A ladder of bounds on the lowest ¹A₁, ³B₂ and ¹B₂ levels of Li₂H₂⁶⁺ (T shape, R = 1.25 bohr)

Two electrons move in the continuum around fixed nuclei: Li(1), Li(2) and H(2) are each a distance R from H(1), with Li(1) and Li(2) opposite and H(2) at right angles to them, where R = 1.25. In atomic units Ĥ = h₁ + h₂ + 1/r₁₂, with h = −∇²/2 − 1/r_H(1) − 3/r_Li(1) − 3/r_Li(2) − 1/r_H(2). Energies omit the nuclear repulsion, 1/1.25 + 2·3/1.25 + 2·3/1.768 + 9/2.5 ≈ 12.594. The point group is C2v, with H(1) at (0, 0, −0.16), Li(1) at (0, 1.25, −0.16), Li(2) at (0, −1.25, −0.16) and H(2) at (0, 0, 1.09). In each of the sectors ¹A₁ (totally symmetric), ³B₂ (transforming like y) and ¹B₂, the levels are E₀ ≤ E₁ ≤ …, with each multiplet counted once. Enclose E₀.

Bounds are rounded outwards (lower ones and ρ down, upper ones up). Percentage gaps come from the printed numbers.

The simplest bound unites the centres. With the hydrogen-like g_A = −∇²/2 − 8/r_A, h = (1/8)g_H(1) + (3/8)g_Li(1) + (3/8)g_Li(2) + (1/8)g_H(2), so dropping the repulsion and filling each g's shells gives at least −64 for singlets (1s²) and −40 for triplets (1s 2s). The states of h below −1.51 are counted by the eigenvalues above 1 of its Birman–Schwinger kernel. Expanding that in 2024 Sturmians, with a bound on the rest, shows that eigenvalue number 29 is at most 0.983, so there are only 28: 11×a₁ + 8×b₂ + 6×b₁ + 3×a₂. Gaussian orbitals |i⟩ approximate those, and 2×a₁ + b₁ + 3×b₂ + a₂ more allow for correlation. Bounds on their residuals prove h ≥ Σ eᵢ|i⟩⟨i| − 1.51(1 − P), where P projects on all 35. These are the main ones used below, with their radius about the centre of charge, their mean inverse distance from each kind of centre (which shows where they sit) and their e:

orbital | √⟨r²⟩ | ⟨1/r_H(1)⟩ | ⟨1/r_Li(1)⟩ | ⟨1/r_H(2)⟩ | e
1a₁ | 1.28 | 0.94 | 1.61 | 0.61 | −7.208
1b₂ | 1.33 | 0.83 | 1.72 | 0.58 | −7.074
2a₁ | 1.07 | 1.47 | 0.93 | 0.99 | −4.938
3a₁ | 1.40 | 0.97 | 0.66 | 1.00 | −4.023
2b₂ | 1.7 | 0.65 | 0.69 | 0.69 | −3.211

¹A₁ has 13·14/2 (a₁⊗a₁) + 11·12/2 (b₂⊗b₂) + 7·8/2 (b₁⊗b₁) + 4·5/2 (a₂⊗a₂) = 195 configurations. ³B₂ has 13·11 (a₁⊗b₂) + 7·4 (b₁⊗a₂) = 171 configurations. ¹B₂ has 13·11 (a₁⊗b₂) + 7·4 (b₁⊗a₂) = 171 configurations. Without repulsion a configuration has its bare energy, the sum of its e. A state with an electron outside P is only known to lie above −7.208 − 1.51 = −8.718, a ceiling on every bound from these orbitals. Bazley's projection restores part of the repulsion: by Cauchy–Schwarz, 1/r₁₂ is at least the operator that is (Q r₁₂ Q)⁻¹ on a set Q of configurations and 0 elsewhere, so that replacement lowers every level.

Alone in Q, a configuration is lifted by 1/⟨r₁₂⟩, which is less than its true ⟨1/r₁₂⟩, while the others stay at their bare energies. The lowest few are:

sector | configuration | bare | ⟨r₁₂⟩ | bare + 1/⟨r₁₂⟩ | ⟨1/r₁₂⟩
¹A₁ | (1a₁)² | −7.208 − 7.208 = −14.416 | 1.558 | −13.77 | 1.09
¹A₁ | (1b₂)² | −7.074 − 7.074 = −14.148 | 1.602 | −13.52 | 1.16
¹A₁ | 1a₁ 2a₁ | −7.208 − 4.938 = −12.146 | 1.485 | −11.47 | 0.977
¹A₁ | 1a₁ 3a₁ | −7.208 − 4.023 = −11.231 | 1.735 | −10.65 | 0.728
³B₂ | 1a₁ 1b₂ | −7.208 − 7.074 = −14.282 | 2.400 | −13.87 | 0.440
³B₂ | 1b₂ 2a₁ | −7.074 − 4.938 = −12.012 | 1.690 | −11.42 | 0.702
³B₂ | 1b₂ 3a₁ | −7.074 − 4.023 = −11.097 | 1.840 | −10.55 | 0.634
³B₂ | 1a₁ 2b₂ | −7.208 − 3.211 = −10.419 | 2.013 | −9.92 | 0.620
¹B₂ | 1a₁ 1b₂ | −7.208 − 7.074 = −14.282 | 0.7632 | −12.97 | 1.81
¹B₂ | 1b₂ 2a₁ | −7.074 − 4.938 = −12.012 | 1.484 | −11.34 | 0.926
¹B₂ | 1b₂ 3a₁ | −7.074 − 4.023 = −11.097 | 1.811 | −10.54 | 0.684
¹B₂ | 1a₁ 2b₂ | −7.208 − 3.211 = −10.419 | 1.976 | −9.91 | 0.714

With Q made of all configurations of the lowest orbitals (20 s in all), each sector's first two levels are bounded as follows:

orbitals | size of Q in ¹A₁ | E₀ ≥ | E₁ ≥ | size of Q in ³B₂ | E₀ ≥ | E₁ ≥ | size of Q in ¹B₂ | E₀ ≥ | E₁ ≥
1 | 1 | −14.148 | −13.775 | 0 | −14.282 | −12.012 | 0 | −14.282 | −12.012
2 | 2 | −13.882 | −12.952 | 1 | −13.866 | −12.012 | 1 | −12.972 | −12.012
3 | 4 | −13.875 | −12.913 | 2 | −13.857 | −11.400 | 2 | −12.939 | −11.283
4 | 7 | −13.874 | −12.910 | 3 | −13.855 | −11.400 | 3 | −12.938 | −11.282
6 | 10 | −13.873 | −12.905 | 6 | −13.855 | −11.395 | 6 | −12.935 | −11.274
9 | 18 | −13.870 | −12.887 | 13 | −13.851 | −11.377 | 13 | −12.914 | −11.264
13 | 35 | −13.869 | −12.866 | 26 | −13.851 | −11.363 | 26 | −12.891 | −11.230
28 | 129 | −13.868 | −12.853 | 106 | −13.850 | −11.356 | 106 | −12.877 | −11.219
31 | 157 | −13.867 | −12.837 | 129 | −13.850 | −11.355 | 129 | −12.862 | −11.214
35 | 195 | −13.865 | −12.775 | 171 | −13.848 | −11.345 | 171 | −12.798 | −11.187

For a normalized ψ of K symmetrized correlated Gaussians, λ = ⟨Ĥ⟩ is an upper bound and r = (Ĥ − λ)ψ is the residual. If λ < ρ ≤ E₁, then (Ĥ − E₀)(Ĥ − ρ) ≥ 0, which gives Temple's E₀ ≥ λ − ‖r‖²/(ρ − λ). Even with half its kinetic energy, h is certified to stay above −14. So with T the electrons' kinetic energy and any s > 0, Ĥ + c ≥ (T + s)/2 for c = 28 + s/2. Dividing the product by Ĥ + c discounts the residual's short wavelengths, and gives the weighted bound E₀ ≥ λ − μ(ρ + c)/(ρ − λ) for a certified μ ≥ 2⟨r|(T + s)⁻¹|r⟩. Both norms are rounded up far enough to cover the rounding of λ.

¹A₁ has ρ = −12.775, s = 5 and c = 30.5:

K | λ | ‖r‖² | μ | Temple's bound | weighted bound | seconds
4 | −13.771 | 29.1 | 0.134 | −43.0 | −16.156 | 0.09
8 | −13.829 | 15.0 | 0.0259 | −28.1 | −14.265 | 0.2
16 | −13.842 | 8.43 | 0.00792 | −21.75 | −13.974 | 0.4
32 | −13.8455 | 3.55 | 0.00122 | −17.17 | −13.8658 | 1.1
64 | −13.84596 | 1.75 | 0.000147 | −15.49 | −13.84840 | 3.8
128 | −13.846018 | 0.663 | 1.48×10⁻⁵ | −14.466 | −13.846263 | 14
256 | −13.8460228 | 0.326 | 2.52×10⁻⁶ | −14.151 | −13.8460646 | 50

In the last row ρ − λ = 1.0710228, so the weighted bound subtracts 2.52×10⁻⁶·17.725/1.0710228 ≤ 0.0000418.

³B₂ has ρ = −11.345, s = 5 and c = 30.5:

K | λ | ‖r‖² | μ | Temple's bound | weighted bound | seconds
4 | −13.766 | 29.0 | 0.126 | −25.8 | −14.763 | 0.09
8 | −13.820 | 13.8 | 0.0196 | −19.40 | −13.972 | 0.2
16 | −13.8282 | 6.16 | 0.00457 | −16.31 | −13.8635 | 0.4
32 | −13.83012 | 2.69 | 0.000636 | −14.92 | −13.83503 | 1.1
64 | −13.830357 | 1.31 | 7.06×10⁻⁵ | −14.358 | −13.830902 | 3.8
128 | −13.8303819 | 0.459 | 6.10×10⁻⁶ | −14.016 | −13.8304290 | 13
256 | −13.83038383 | 0.313 | 1.05×10⁻⁶ | −13.957 | −13.83039193 | 53

In the last row ρ − λ = 2.48538383, so the weighted bound subtracts 1.05×10⁻⁶·19.155/2.48538383 ≤ 0.00000810.

¹B₂ has ρ = −11.187, s = 5 and c = 30.5:

K | λ | ‖r‖² | μ | Temple's bound | weighted bound | seconds
4 | −12.546 | 23.3 | 0.166 | −29.7 | −14.906 | 0.09
8 | −12.616 | 14.3 | 0.0606 | −22.7 | −13.436 | 0.2
16 | −12.640 | 9.07 | 0.0145 | −18.89 | −12.833 | 0.5
32 | −12.6463 | 4.34 | 0.00253 | −15.63 | −12.6798 | 1.3
64 | −12.64732 | 1.78 | 0.000354 | −13.87 | −12.65201 | 3.9
128 | −12.647450 | 0.791 | 3.72×10⁻⁵ | −13.190 | −12.647942 | 14
256 | −12.6474632 | 0.318 | 4.78×10⁻⁶ | −12.866 | −12.6475265 | 55

In the last row ρ − λ = 1.4604632, so the weighted bound subtracts 4.78×10⁻⁶·19.313/1.4604632 ≤ 0.0000633.

Here are the lower bounds together. In brackets is each one's gap to the best upper bound, relative to the ionization energy (the ion's ground energy, from a separate trial function, less this level's upper bound: −7.200 + 13.846 = 6.646 for ¹A₁, −7.200 + 13.830 = 6.630 for ³B₂, −7.200 + 12.647 = 5.447 for ¹B₂).

method | ¹A₁ | ³B₂ | ¹B₂
united centres | −64 (755%) | −40 (395%) | −64 (943%)
bare | −14.416 (8.6%) | −14.282 (6.8%) | −14.282 (30%)
Bazley, one configuration | −14.148 (4.5%) | −13.866 (0.54%) | −12.972 (6.0%)
Bazley, 35 orbitals | −13.865 (0.29%) | −13.848 (0.27%) | −12.798 (2.8%)
Temple | −14.151 (4.6%) | −13.957 (1.9%) | −12.866 (4.0%)
weighted | −13.8460646 (0.00063%) | −13.83039193 (0.00012%) | −12.6475265 (0.0012%)
E₀ ∈ | [−13.8460646, −13.8460228] | [−13.83039193, −13.83038383] | [−12.6475265, −12.6474632]

³B₂ − ¹A₁ is in [0.01563087, 0.01568077], and the first row whose bound on ³B₂ proves that order is "weighted". ¹B₂ − ¹A₁ is in [1.1984963, 1.1986014], and the first row whose bound on ¹B₂ proves that order is "Bazley, one configuration". Adding at least 12.594 for the centres puts ¹A₁ above −1.253, at least 7.747 above separated ground-state Li²⁺ + Li²⁺ + H⁺ + H⁺ (−9/2 − 9/2 = −9). Adding at least 12.594 for the centres puts ³B₂ above −1.237, at least 7.763 above separated ground-state Li²⁺ + Li²⁺ + H⁺ + H⁺. The lowest triplet is ³B₂, as the same methods give ³A₁ ≥ −11.474, ³B₁ ≥ −10.388 and ³A₂ ≥ −10.262. The last trial functions have these means, which are not bounds (Σ runs over the electrons, and equivalent centres are averaged):

state | kinetic energy | r₁₂ | 1/r₁₂ | Σ1/r_H(1) | Σ1/r_Li(1) | Σ1/r_H(2)
¹A₁ | 8.584 | 2.40 | 0.448 | 1.754 | 3.322 | 1.189
³B₂ | 8.750 | 2.43 | 0.432 | 1.730 | 3.350 | 1.181
¹B₂ | 6.891 | 0.957 | 1.430 | 1.900 | 2.969 | 1.254